Lower bounds from smaller clusters, for a biexciton with hole masses 50 and 1 and electron masses 50 and 1

Four point charges move in continuous three-dimensional space, with H = Σ pᵢ²/2mᵢ + Σᵢ<ⱼ qᵢqⱼ/rᵢⱼ and ħ = 1. Particles 1 to 4 have charges +1, −1, +1, −1 and masses 50, 50, 1, 1. E is the bottom of the spectrum, at zero total momentum. Labels such as 12 name groups of particles. Bound E by splitting H.

Bounds are rounded outwards (lower ones down, upper ones up). Gaps, and percentages of them, come from the printed numbers.

If H is split into pieces, E is at least the sum of their ground energies. An attraction −g/r with kinetic energy νk²/2, where the momentum k is conjugate to the separation, has the ground energy −g²/(2ν). An isolated pair has ν = 1/mᵢ + 1/mⱼ:
attracting pairs | g | ν | energy alone
12 | 1 | 0.04 | −12.5
14, 23 | 1 | 1.02 | −0.4902
34 | 1 | 2 | −0.25

Drop the repulsions (13, 24) and divide each particle's kinetic energy equally among its attractions. Rounded down, the pairs get ν₁₂ = 0.02; ν₁₄ = ν₂₃ = 0.51; ν₃₄ = 1, so E ≥ −½[1/0.02 + 2 × 1/0.51 + 1/1] ≥ −27.461. Better, particle 1 gives all to 12; 2 gives all to 12; 3 gives 0.67 to 23 and 0.33 to 34; 4 gives 0.67 to 14 and 0.33 to 34. Then ν₁₂ = 0.04; ν₁₄ = ν₂₃ = 0.67; ν₃₄ = 0.66, and E ≥ −½[1/0.04 + 2 × 1/0.67 + 1/0.66] ≥ −14.751.

At zero total momentum p₁ can be eliminated, and any combination Σcₙpₙ with cⱼ − cᵢ = 1 (and c₁ = 0) is conjugate to the separation of i and j. A semidefinite program picks
k₁₂ = p₂ + 0.52p₃ + 0.48p₄, ν₁₂ = 0.0398
k₁₄ = 0.17p₃ + p₄, ν₁₄ = 0.745
k₂₃ = p₃ + 0.17p₄, ν₂₃ = 0.745
k₃₄ = −0.5p₃ + 0.5p₄, ν₃₄ = 0.96
To three decimals, Σνk² is 0.04p₂² + 1.017p₃² + 1.016p₄² + 0.041p₂·p₃ + 0.038p₂·p₄ + 0.046p₃·p₄, and twice the kinetic energy is 0.04p₂² + 1.02p₃² + 1.02p₄² + 0.04p₂·p₃ + 0.04p₂·p₄ + 0.04p₃·p₄. Unrounded, the latter minus the former is positive semidefinite. So E ≥ −½[1/0.0398 + 2 × 1/0.745 + 1/0.96] ≥ −14.426.

A triple can also keep part of a repulsion. Each takes a positive part of the kinetic form, which fixes its three ν (rounded here, with their shares of the isolated values; the rest of each is spent in triples that lack that pair). Its energy is at least inf (hφ)/φ for its Hamiltonian h and any φ > 0 (Barta). Here log φ is a polynomial of 255 terms in compactified distances, and Bernstein expansions verify the infimum. With optimized shares:
124 (and likewise 123): potential −0.5/r₁₂ − 0.903/r₁₄ + 0.882/r₂₄, with ν₁₂ = 0.02000 (50%), ν₁₄ = 0.21229 (21%), ν₂₄ = 0.19380 (19%). Its pair 12 alone would have −6.250, and the triple is above −6.2643.
234 (and likewise 134): potential −0.097/r₂₃ − 0.5/r₃₄ + 0.118/r₂₄, with ν₂₃ = 0.4103 (40%), ν₃₄ = 1.0000 (50%), ν₂₄ = 0.2035 (20%). Its pair 34 alone would have −0.1250, and the triple is above −0.1252.
So E ≥ −2 × 6.2643 − 2 × 0.1252 ≥ −12.779.

Alternatively, keep all six forces. At each distance R of its nuclei, a hydrogen molecule's electrons lie above the clamped curve W(R), which includes 1/R and is bounded below separately. Let −ε(s) be the resulting lower bound on the nuclear motion sk²/2 + W, so that ε(0) = 1.1746. Let 2 and 4 play the molecule's electrons, with an inverse mass of at least a = 0.02, and keep only the relative motion of 1 and 3, whose inverse masses, rounded down, add up to ν = 1.02. Scaling gives s = ν/a ≥ 51, and E ≥ −ε/a = −1.0118/0.02 ≥ −50.590. Better, give a share θ of the whole potential to this molecule, with a = 0.02, and the rest to a second, of opposite charges, in which 1 and 3 play the electrons, with inverse mass b = 0.02. What is left lets the nuclei vibrate with s = (1.02 − 2b)/a ≥ 49 and (1.02 − 2a)/b ≥ 49. So E ≥ −1.0118θ²/a − 1.0118(1 − θ)²/b, whose maximum, near θ = 0.500, is at least −25.295. The value ε = 1.0118 isn't set by the well, but is all that is proved about W beyond R = 170.

From above, the separately calculated fragments 12 + 34 give E ≤ −12.750, which 200 correlated Gaussians don't improve. Relative to that energy:
pieces | E ≥ | gap | seconds
pairs, equal shares | −27.461 | 115% | –
pairs, tuned shares | −14.751 | 16% | –
pairs, mixed momenta | −14.426 | 13% | 0.03
triples | −12.779 | 0.23% | 28
one hydrogen molecule | −50.590 | 297% | –
two hydrogen molecules | −25.295 | 98% | –
Thus −12.779 ≤ E ≤ −12.750, from the row for triples. Triples close 98% of the gap that pairs leave.

The rest is uncertified. The triples' own trial energies add up to −12.750, so all of their gap could come from bounding them, and not from the splitting. With the repulsions dropped, the best triples would give about −14.3. The last column is the loss, relative to |E|, of the best splitting without that triple and its copies.
triple | loss without it
124 (×2) | 5.8%
234 (×2) | under 0.5%